Sturmian bounds for H₈⁷⁺ as a piece of the face-centred cubic lattice

Nuclei 1–8, each of charge 1, are fixed at (0,0,1), (0,1,0), (1,0,0), (1,2,0), (2,0,1), (2,2,1), (3,0,0) and (3,1,1), in units of 1.2/√2. An electron in ℝ³, at distances r₁, …, r₈ from them, has H = −½Δ − 1/r₁ − … − 1/r₈ in atomic units. We enclose its ground energy E.

Bounds are rounded outwards (lower ones down, upper ones up), and the ratios Mv/v up for E's lower bound and down for its upper one. Gaps and percentages of −E come from the printed bounds.

The point group C₂ makes the sites within {1,7}, {2,8}, {3,5} and {4,6} equivalent. The table gives the distances Rᵢⱼ, the potential of the other charges Zⱼ, and ⟨H⟩ (rounded up) in each nucleus's own 1s orbital. Distances, overlaps and matrices are shown rounded, but used unrounded.
site | to 1 | to 2 | to 3 | to 4 | to 5 | to 6 | to 7 | to 8 | Σ Zⱼ/Rᵢⱼ | 1s energy
1 | 0 | 1.2 | 1.2 | 2.08 | 1.70 | 2.4 | 2.68 | 2.68 | 3.90 | −3.96
2 | 1.2 | 0 | 1.2 | 1.2 | 2.08 | 2.08 | 2.68 | 2.68 | 4.21 | −4.14
3 | 1.2 | 1.2 | 0 | 1.70 | 1.2 | 2.08 | 1.70 | 2.08 | 4.64 | −4.48
4 | 2.08 | 1.2 | 1.70 | 0 | 2.08 | 1.2 | 2.4 | 2.08 | 4.12 | −4.14
Site 3 gives E ≤ −4.48, and merging all 8 units of charge gives E ≥ −32.

In the inner product of −½Δ + k²/2, k/rᵢ = Σₙ Pᵢₙ/n, where Pᵢₙ projects on the n² Sturmians of shell n about site i (hydrogen orbitals, all with exponent k). So H ≥ −k²/2 exactly when K = Σ ZᵢPᵢₙ/n is at most k (Birman–Schwinger). Past shell N, replacing 1/n by 1/(N+1) raises K and gives a lower bound on E, while replacing it by 0 gives an upper bound. As Σₙ Pᵢₙ = 1, either leaves a finite matrix.

For N = 1, K ≤ 4 + ½Σ ZᵢPᵢ₁, and that sum's nonzero eigenvalues are those of Mᵢⱼ = S(Rᵢⱼ)Zⱼ, with the overlap S(R) = (1+kR)e^(−kR). For a positive v, the top one lies between the least and greatest (Mv)ᵢ/vᵢ (Collatz–Wielandt). At k = 4.6, S(1.2) = 0.026, S(1.70) = 0.0036, S(2.08) = 0.00074 and the rest are under 0.0005. Here are M, with its columns summed over equivalent sites, and a v:
M | 1,7 | 2,8 | 3,5 | 4,6 | v | Mv/v
1 | 1.000 | 0.026 | 0.030 | 0.001 | 1 | 1.057
2 | 0.026 | 1.000 | 0.027 | 0.027 | 1 | 1.080
3 | 0.030 | 0.027 | 1.026 | 0.004 | 1 | 1.088
4 | 0.001 | 0.027 | 0.004 | 1.026 | 1 | 1.059
So K ≤ 4 + 1.088/2 ≤ 4.6, and E ≥ −10.58.
For the upper bound, K ≥ Σ ZᵢPᵢ₁. At k = 2.05, S(1.2) = 0.296, S(1.70) = 0.138, S(2.08) = 0.074, S(2.4) = 0.043 and S(2.68) = 0.027. Here are M, with its columns summed over equivalent sites, and a v:
M | 1,7 | 2,8 | 3,5 | 4,6 | v | Mv/v
1 | 1.027 | 0.322 | 0.434 | 0.117 | 8 | 2.102
2 | 0.322 | 1.027 | 0.370 | 0.370 | 9 | 2.093
3 | 0.434 | 0.370 | 1.296 | 0.212 | 11 | 2.068
4 | 0.117 | 0.370 | 0.212 | 1.296 | 8 | 2.121
So K reaches 2.068 ≥ 2.05, and E ≤ −2.10125.

More shells, with k tuned, give these bounds in interval arithmetic. Only functions invariant under C₂ are needed, as the ground state is positive.
N | functions | tail 8/(N+1) | lower | upper | gap/(−E) | time
1 | 4 | 4 | −10.4 | −2.1 | 153% | 20 ms
2 | 20 | 8/3 | −6.41 | −3.48 | 54% | 10 ms
3 | 56 | 2 | −5.63 | −4.57 | 20% | 20 ms
4 | 120 | 8/5 | −5.48 | −5.17 | 5.7% | 30 ms
6 | 364 | 8/7 | −5.441 | −5.401 | 0.74% | 0.1 s
8 | 816 | 8/9 | −5.434 | −5.419 | 0.28% | 0.5 s
10 | 1540 | 8/11 | −5.4312 | −5.4237 | 0.14% | 2.9 s
From N = 6 to 10 the gap falls like N^−3.3. The upper bound passes site 3's −4.48 by N = 3. An uncertified Ritz calculation in 380 Gaussians gives −5.4284.

A cut only misprices the weight beyond it. Here, uncertified, are the N = 10 trial state's weights ⟨Pᵢₙ⟩ in percent, the Gaussians' ⟨1/rᵢ⟩ = −∂E/∂Zᵢ, and the same derivative of the N = 2 lower bound.
site | n=1 | 2 | 3 | 4 | 5 | n>5 | ⟨1/rᵢ⟩ | at N=2
1 | 5.8 | 19.2 | 32.6 | 26.4 | 11.0 | 5.0 | 0.704 | 1.18
2 | 8.8 | 22.4 | 30.4 | 22.4 | 10.5 | 5.5 | 0.759 | 1.26
3 | 22.0 | 35.8 | 27.8 | 10.9 | 2.2 | 1.3 | 1.03 | 1.44
4 | 7.6 | 21.0 | 32.8 | 26.3 | 9.1 | 3.2 | 0.743 | 1.12
So ⟨−½Δ⟩ ≈ −5.428 + 2×0.704 + 2×0.759 + 2×1.03 + 2×0.743 ≈ 1.0. Cutting only some sites from 8 shells to 2 drops the lower bound from −5.434 to −5.641 for {1,7} (3.8% of −E), −5.639 for {4,6} (3.8%), −5.623 for {2,8} (3.5%) and −5.507 for {3,5} (1.3%).

Taking one nucleus away, with the others fixed, releases its repulsion less the rise in E:
removed | N | new E | repulsion lost | net energy released
1 | 7 | [−4.816, −4.796] | [3.8990, 3.8991] | [3.263, 3.292]
2 | 7 | [−4.795, −4.775] | [4.2076, 4.2077] | [3.551, 3.579]
3 | 7 | [−4.583, −4.560] | [4.6407, 4.6408] | [3.769, 3.801]
4 | 7 | [−4.778, −4.756] | [4.1159, 4.1160] | [3.440, 3.471]
Losing nucleus 3 provably releases most among these.